NH₄¹⁰⁺ as an even chain of five: a lower bound from the local energy of a combination of Slater functions

An electron moves around these fixed nuclei, with positions (x, y, z) in bohr:
  1: charge 7 at (0, 0, −0.007)
  2: charge 1 at (0, 0, 0.233)
  3: charge 1 at (0, 0, 0.473)
  4: charge 1 at (0, 0, 0.713)
  5: charge 1 at (0, 0, 0.953)
E is the ground-state energy. In atomic units, without the constant repulsion between the nuclei, H = −∇²/2 + V, where V is the sum over the nuclei of −(charge)/(distance from the nucleus). Write Δ for ∇².
A variational calculation with many Gaussians gives E ≈ −33.063 (computed). The task is to prove a lower bound without a basis set.

Terms that are alike share a coefficient, and are written as sums:
  Σ is over all the nuclei
  Σ_A is over nucleus 1
  Σ_B is over nucleus 2
  Σ_C is over nucleus 3
  Σ_D is over nucleus 4
  Σ_F is over nucleus 5
  Σ_K is over the pair (1, 2), 0.24 apart
  Σ_L is over the pair (2, 3), 0.24 apart
  Σ_M is over the pair (3, 4), 0.24 apart
  Σ_N is over the pair (4, 5), 0.24 apart
Inside a sum, a is the electron's distance from the first nucleus and b from the second. So |∇a| = 1 and Δa = 2/a, and c = ∇a·∇b is the cosine of the angle between the directions to the two nuclei. Also r² = x² + y² + z².

For a positive function P, which may have cusps but no kink across a surface, the local energy of φ = P is
  W = Hφ/φ = V − ΔP/(2P).
For any state ψ, integration by parts gives ⟨ψ|H − W|ψ⟩ = ∫|∇ψ − ψ∇φ/φ|²/2 ≥ 0, so E ≥ inf W (Barta's inequality). If P is a linear combination of fixed functions, W ≥ a given bound is one linear constraint on the coefficients for each point, so the best bound comes from linear programs, and needs no integrals. Only a few constraints are active. Adding a multiple of f to P changes W at the rate ((V − W)f − Δf/2)/P. The sum of these rates, weighted by the active constraints' Lagrange multipliers, is the rate at which the best bound starts to change, so it gives the coefficient's sign. The exception is an f that outgrows P far away, as a negative coefficient would then make P negative. Limits are for ε → 0⁺. Where W diverges, the constraint is that its leading coefficient is not negative, and the rates are those of that coefficient. The rates use the printed coefficients. Multipliers and optimized values are only computed. The multipliers add up to 1, apart from those where W diverges, and negligible ones are left out. “Proved” means that P > 0 and W ≥ the bound were verified for all configurations by interval arithmetic on boxes, with 1/r as a coordinate far away, and with each pole bounded through its coefficient. Proved bounds are rounded down, and the gaps and their percentages come from the bounds and E as printed.

Far away, W tends to −k²/2 if P falls off as exp(−kr), so the bound can only approach E if k ≤ √(−2E) ≈ 8.13. Start with equal orbitals on all the nuclei, P = Σ(exp(−7.2a)). At a nucleus, W has a pole with coefficient 7.2/P minus the charge. For one nucleus of each kind:
  nucleus 1: P ≈ 1.216, coefficient −1.079
  nucleus 2: P ≈ 1.392, coefficient 4.172
  nucleus 3: P ≈ 1.418, coefficient 4.078
  nucleus 4: P ≈ 1.392, coefficient 4.172
  nucleus 5: P ≈ 1.216, coefficient 4.921
A negative pole leaves W unbounded below, so this gives no bound.

Each new term comes from a scan of simple ones, with exponents and constants sized from the variational calculation. Every candidate in turn is added, with all the coefficients roughly optimized, and is set aside if that fails or makes them very large. One of the rest is picked by how close its bound comes to the computed E, with a penalty for a long formula. The other candidates shown are sampled afterwards, favouring those that gain, but leaving out any that beat it or nearly tie. Pairs of the candidates shown are tried too, though some may be skipped. A pair is kept only if it looks clearly better than those tried that include the term picked and have no tiny coefficient. The search also tries dropping a term that it added earlier. These tries are reported only when they are adopted.

Round 1. About 160 candidates are tried for a term βf, including these:
  f = Σ_K((a − b) exp(−7.2a)), Δf = Σ_K((2/a − 14.4(a − b)/a − 2/b + 14.4(c − 1) + 51.84(a − b)) exp(−7.2a)).
  f = Σ_K(exp(−7.2a)/(0.5 + b)), Δf = Σ_K((−14.4/(a(0.5 + b)) + 51.84/(0.5 + b) − 2/(b(0.5 + b)²) + 14.4c/(0.5 + b)² + 2/(0.5 + b)³) exp(−7.2a)).
  f = Σ_K((a + b) exp(−3.6a − 3.6b)), Δf = Σ_K((2/a − 7.2(a + b)/a + 2/b − 7.2(a + b)/b − 14.4(1 + c) + 25.92(1 + c)(a + b)) exp(−3.6a − 3.6b)). It outgrows P far away, so β ≥ 0.
  f = Σ_B(exp(−7.2a)), Δf = Σ_B((51.84 − 14.4/a) exp(−7.2a)).
  f = Σ_L(exp(−5.76a − 1.44b)), Δf = Σ_L((−11.52/a − 2.88/b + 2.0736(17 + 8c)) exp(−5.76a − 1.44b)).
  f = Σ_M(exp(−5.76a − 1.44b)), Δf = Σ_M((−11.52/a − 2.88/b + 2.0736(17 + 8c)) exp(−5.76a − 1.44b)).
With all the coefficients optimized again:
  f | best β | bound
  Σ_K((a − b) exp(−7.2a)) | −1.5 | −62
  Σ_K(exp(−7.2a)/(0.5 + b)) | 11 | −37
  Σ_K((a + b) exp(−3.6a − 3.6b)) | no bound
  Σ_B(exp(−7.2a)) | no bound
  Σ_L(exp(−5.76a − 1.44b)) | −1.5 | −95
  Σ_M(exp(−5.76a − 1.44b)) | no bound
Keep Σ_K(exp(−7.2a)/(0.5 + b)), so that P = Σ(exp(−7.2a)) + β Σ_K(exp(−7.2a)/(0.5 + b)).
With β = 10, E ≥ −37.6 is proved, which leaves a gap of 4.5 to the computed E.
At the optimum, the active constraints are:
  (1) (0, 0, −0.1), 0.093 from nucleus 1: multiplier 0.84
  (2) (0.26, 0, 0.28), 0.26 from nucleus 2: multiplier 0.16

Round 2. About 160 candidates are tried for a term γf, including these:
  f = Σ_M(b exp(−7.2a)), Δf = Σ_M((2/b − 14.4b/a + 51.84b − 14.4c) exp(−7.2a)). It outgrows P far away, so γ ≥ 0.
  f = Σ_M((a² − b²) exp(−20a)), Δf = Σ_M((−120a + 40b²/a + 400a² − 400b² + 80bc) exp(−20a)).
  f = Σ_K(exp(−7.2a)/(0.2 + b)), Δf = Σ_K((−14.4/(a(0.2 + b)) + 51.84/(0.2 + b) − 2/(b(0.2 + b)²) + 14.4c/(0.2 + b)² + 2/(0.2 + b)³) exp(−7.2a)).
  f = exp(−7.2√(0.1 + r²)), Δf = (51.84r²/(0.1 + r²) + 7.2r²/((0.1 + r²)√(0.1 + r²)) − 21.6/√(0.1 + r²)) exp(−7.2√(0.1 + r²)).
  f = Σ_L(exp(−5.76a − 1.44b)).
  f = Σ_L(exp(−7.2b)/(0.2 + a)), Δf = Σ_L((−14.4/(b(0.2 + a)) + 51.84/(0.2 + a) − 2/(a(0.2 + a)²) + 14.4c/(0.2 + a)² + 2/(0.2 + a)³) exp(−7.2b)).
With all the coefficients optimized again:
  f | rates at (1), (2) | weighted sum | best γ | bound
  Σ_M(b exp(−7.2a)) | −0.098, 0.62 | 0.017 | no gain (meaning under about 1% of what is left to gain)
  Σ_M((a² − b²) exp(−20a)) | 0.000094, 0.018 | 0.0030 | no gain
  Σ_K(exp(−7.2a)/(0.2 + b)) | −0.65, −0.82 | −0.68 | −2.4 | −35.1
  exp(−7.2√(0.1 + r²)) | −0.21, 0.27 | −0.13 | −0.98 | −37.4
  Σ_L(exp(−5.76a − 1.44b)) | −0.48, 1.4 | −0.18 | −0.82 | −37.3
  Σ_L(exp(−7.2b)/(0.2 + a)) | −0.31, −0.33 | −0.31 | no gain
Keep Σ_K(exp(−7.2a)/(0.2 + b)), so that P = Σ(exp(−7.2a)) + β Σ_K(exp(−7.2a)/(0.5 + b)) + γ Σ_K(exp(−7.2a)/(0.2 + b)).
With γ = −2.4 and β = 9.8, E ≥ −35.2 is proved, which leaves a gap of 2.1.
At the optimum, the active constraints are:
  (1) (0, 0, −0.1), 0.093 from nucleus 1: multiplier 0.93
  (2) (0, 0, 0.17), 0.063 from nucleus 2: multiplier 0.07

Round 3. So far k = 7.2. Try other values in P = Σ(exp(−ka)) + β Σ_K(exp(−ka)/(0.5 + b)) + γ Σ_K(exp(−ka)/(0.2 + b)), optimizing the coefficients for each:
  k = 5.8: no bound
  k = 6.5: no bound
  k = 7: no bound
  k = 7.2: −35.08
  k = 7.6: −36.43
  k = 8.1: −38.82
So k stays at 7.2.

Round 4. About 160 candidates are tried for a term δf, including these:
  f = Σ_A(exp(−7.2a)), Δf = Σ_A((51.84 − 14.4/a) exp(−7.2a)).
  f = Σ_L(b exp(−7.2a)), Δf = Σ_L((2/b − 14.4b/a + 51.84b − 14.4c) exp(−7.2a)). It outgrows P far away, so δ ≥ 0.
  f = Σ_N(a exp(−7.2b)), Δf = Σ_N((2/a − 14.4a/b + 51.84a − 14.4c) exp(−7.2b)). It outgrows P far away, so δ ≥ 0.
  f = Σ_C(exp(−10a)), Δf = Σ_C((100 − 20/a) exp(−10a)).
  f = Σ_K(b² exp(−7.2a)), Δf = Σ_K((6 − 14.4b²/a + 51.84b² − 28.8bc) exp(−7.2a)). It outgrows P far away, so δ ≥ 0.
  f = Σ_B(exp(−7.2a)/(0.2 + a)), Δf = Σ_B((−14.4/(a(0.2 + a)) + 51.84/(0.2 + a) − 2/(a(0.2 + a)²) + 14.4/(0.2 + a)² + 2/(0.2 + a)³) exp(−7.2a)).
With all the coefficients optimized again:
  f | rates at (1), (2) | weighted sum | best δ | bound
  Σ_A(exp(−7.2a)) | 0.52, −1.0 | 0.41 | 2.1 | −34.61
  Σ_L(b exp(−7.2a)) | −0.50, 4.2 | −0.17 | no gain
  Σ_N(a exp(−7.2b)) | −0.0056, −0.019 | −0.0065 | no gain
  Σ_C(exp(−10a)) | −0.060, −0.63 | −0.10 | −0.62 | −35.02
  Σ_K(b² exp(−7.2a)) | 0.27, −0.33 | 0.23 | 2.2 | −34.80
  Σ_B(exp(−7.2a)/(0.2 + a)) | −2.5, 57 | 1.7 | 0.060 | −35.01
Keep Σ_A(exp(−7.2a)), so that P = Σ(exp(−7.2a)) + β Σ_K(exp(−7.2a)/(0.5 + b)) + γ Σ_K(exp(−7.2a)/(0.2 + b)) + δ Σ_A(exp(−7.2a)).
With δ = 2, γ = −1.5 and β = 6.3, E ≥ −34.63 is proved, which leaves a gap of 1.6.
At the optimum, the active constraints are:
  (1) (0.27, 0, 0.16), 0.28 from nucleus 2: multiplier 0.88
  (2) (0, 0, 0.13), 0.10 from nucleus 2: multiplier 0.1
  (3) (0, 0, −0.04), 0.033 from nucleus 1: multiplier 0.02

Round 5. About 160 candidates are tried for a term ηf, including these:
  f = Σ_D(exp(−7.2a)), Δf = Σ_D((51.84 − 14.4/a) exp(−7.2a)).
  f = Σ_F(exp(−7.2a)/(0.5 + a)), Δf = Σ_F((−14.4/(a(0.5 + a)) + 51.84/(0.5 + a) − 2/(a(0.5 + a)²) + 14.4/(0.5 + a)² + 2/(0.5 + a)³) exp(−7.2a)).
  f = Σ_F(exp(−7.2a)/(0.2 + a)), Δf = Σ_F((−14.4/(a(0.2 + a)) + 51.84/(0.2 + a) − 2/(a(0.2 + a)²) + 14.4/(0.2 + a)² + 2/(0.2 + a)³) exp(−7.2a)).
  f = Σ_L(exp(−3.6a − 3.6b)/(a + b)), Δf = Σ_L((−7.2/(a(a + b)) − 7.2/(b(a + b)) + 25.92(1 + c)/(a + b) − 2/(a(a + b)²) − 2/(b(a + b)²) + 14.4(1 + c)/(a + b)² + 4(1 + c)/(a + b)³) exp(−3.6a − 3.6b)).
  f = Σ_L(b exp(−7.2a)). It outgrows P far away, so η ≥ 0.
With all the coefficients optimized again:
  f | rates at (1), (2), (3) | weighted sum | best η | bound
  Σ_D(exp(−7.2a)) | −0.12, −0.18, −0.14 | −0.13 | −0.93 | −34.48
  Σ_F(exp(−7.2a)/(0.5 + a)) | −0.033, −0.029, −0.017 | −0.032 | no gain
  Σ_F(exp(−7.2a)/(0.2 + a)) | −0.047, −0.039, −0.021 | −0.046 | no gain
  Σ_L(exp(−3.6a − 3.6b)/(a + b)) | −1.9, −4.4, −2.4 | −2.2 | −0.076 | −34.44
  Σ_L(b exp(−7.2a)) | 0.67, 1.1, −1.9 | 0.66 | 1.7 | −34.04
Keep Σ_L(b exp(−7.2a)), so that P = Σ(exp(−7.2a)) + β Σ_K(exp(−7.2a)/(0.5 + b)) + γ Σ_K(exp(−7.2a)/(0.2 + b)) + δ Σ_A(exp(−7.2a)) + η Σ_L(b exp(−7.2a)).
With η = 1.7, δ = 6, γ = −2.1 and β = 9.1, E ≥ −34.08 is proved, which leaves a gap of 1.0.
At the optimum, the active constraints are:
  (1) (0.22, 0, 0.3), 0.23 from nucleus 2: multiplier 0.51
  (2) (0, 0, −0.05), 0.043 from nucleus 1: multiplier 0.34
  (3) (0, 0, 0.12), 0.11 from nucleus 2: multiplier 0.15

Round 6. About 160 candidates are tried for a term ζf, including these:
  f = z exp(−10√(0.1 + r²)), Δf = (100r²z/(0.1 + r²) + 10r²z/((0.1 + r²)√(0.1 + r²)) − 50z/√(0.1 + r²)) exp(−10√(0.1 + r²)).
  f = Σ_C(exp(−20a)), Δf = Σ_C((400 − 40/a) exp(−20a)).
  f = Σ_M(exp(−3.6a − 3.6b)/(a + b)), Δf = Σ_M((−7.2/(a(a + b)) − 7.2/(b(a + b)) + 25.92(1 + c)/(a + b) − 2/(a(a + b)²) − 2/(b(a + b)²) + 14.4(1 + c)/(a + b)² + 4(1 + c)/(a + b)³) exp(−3.6a − 3.6b)).
  f = z exp(−10√(0.03 + r²)), Δf = (100r²z/(0.03 + r²) + 10r²z/((0.03 + r²)√(0.03 + r²)) − 50z/√(0.03 + r²)) exp(−10√(0.03 + r²)).
  f = z² exp(−7.2√(0.03 + r²))/(0.03 + r²), Δf = (2/(0.03 + r²) − 50.4z²/((0.03 + r²)√(0.03 + r²)) − 14z²/(0.03 + r²)² + 51.84r²z²/(0.03 + r²)² + 36r²z²/((0.03 + r²)²√(0.03 + r²)) + 8r²z²/(0.03 + r²)³) exp(−7.2√(0.03 + r²)).
  f = Σ_B(a exp(−10a)), Δf = Σ_B((2/a − 40 + 100a) exp(−10a)).
  f = Σ_C(exp(−10a)).
With all the coefficients optimized again:
  f | rates at (1), (2), (3) | weighted sum | best ζ | bound
  z exp(−10√(0.1 + r²)) | 0.032, 0.011, 0.018 | 0.023 | 18 | −33.77
  Σ_C(exp(−20a)) | −0.33, −0.00080, −0.022 | −0.17 | −0.26 | −34.00
  Σ_M(exp(−3.6a − 3.6b)/(a + b)) | −1.1, −0.11, −0.31 | −0.64 | −0.11 | −33.97
  z exp(−10√(0.03 + r²)) | 0.048, 0.0029, 0.13 | 0.045 | 4.3 | −33.93
  z² exp(−7.2√(0.03 + r²))/(0.03 + r²) | 0.37, −0.39, 1.1 | 0.22 | 0.48 | −33.96
  Σ_B(a exp(−10a)) | 0.36, −0.20, 0.069 | 0.13 | 2.8 | −33.84
  Σ_C(exp(−10a)) | −0.44, −0.083, −0.24 | −0.29 | −0.25 | −33.99
Keep z exp(−10√(0.1 + r²)), so that P = Σ(exp(−7.2a)) + β Σ_K(exp(−7.2a)/(0.5 + b)) + γ Σ_K(exp(−7.2a)/(0.2 + b)) + δ Σ_A(exp(−7.2a)) + η Σ_L(b exp(−7.2a)) + ζz exp(−10√(0.1 + r²)).
With ζ = 18, η = 1.6, δ = 8, γ = −1.5 and β = 7.1, E ≥ −33.78 is proved, which leaves a gap of 0.72.

In all, P = Σ(exp(−7.2a)) + 7.1 Σ_K(exp(−7.2a)/(0.5 + b)) − 1.5 Σ_K(exp(−7.2a)/(0.2 + b)) + 8 Σ_A(exp(−7.2a)) + 1.6 Σ_L(b exp(−7.2a)) + 18z exp(−10√(0.1 + r²))
gives E ≥ −33.78. The gap is 2.2% of the binding energy, −E.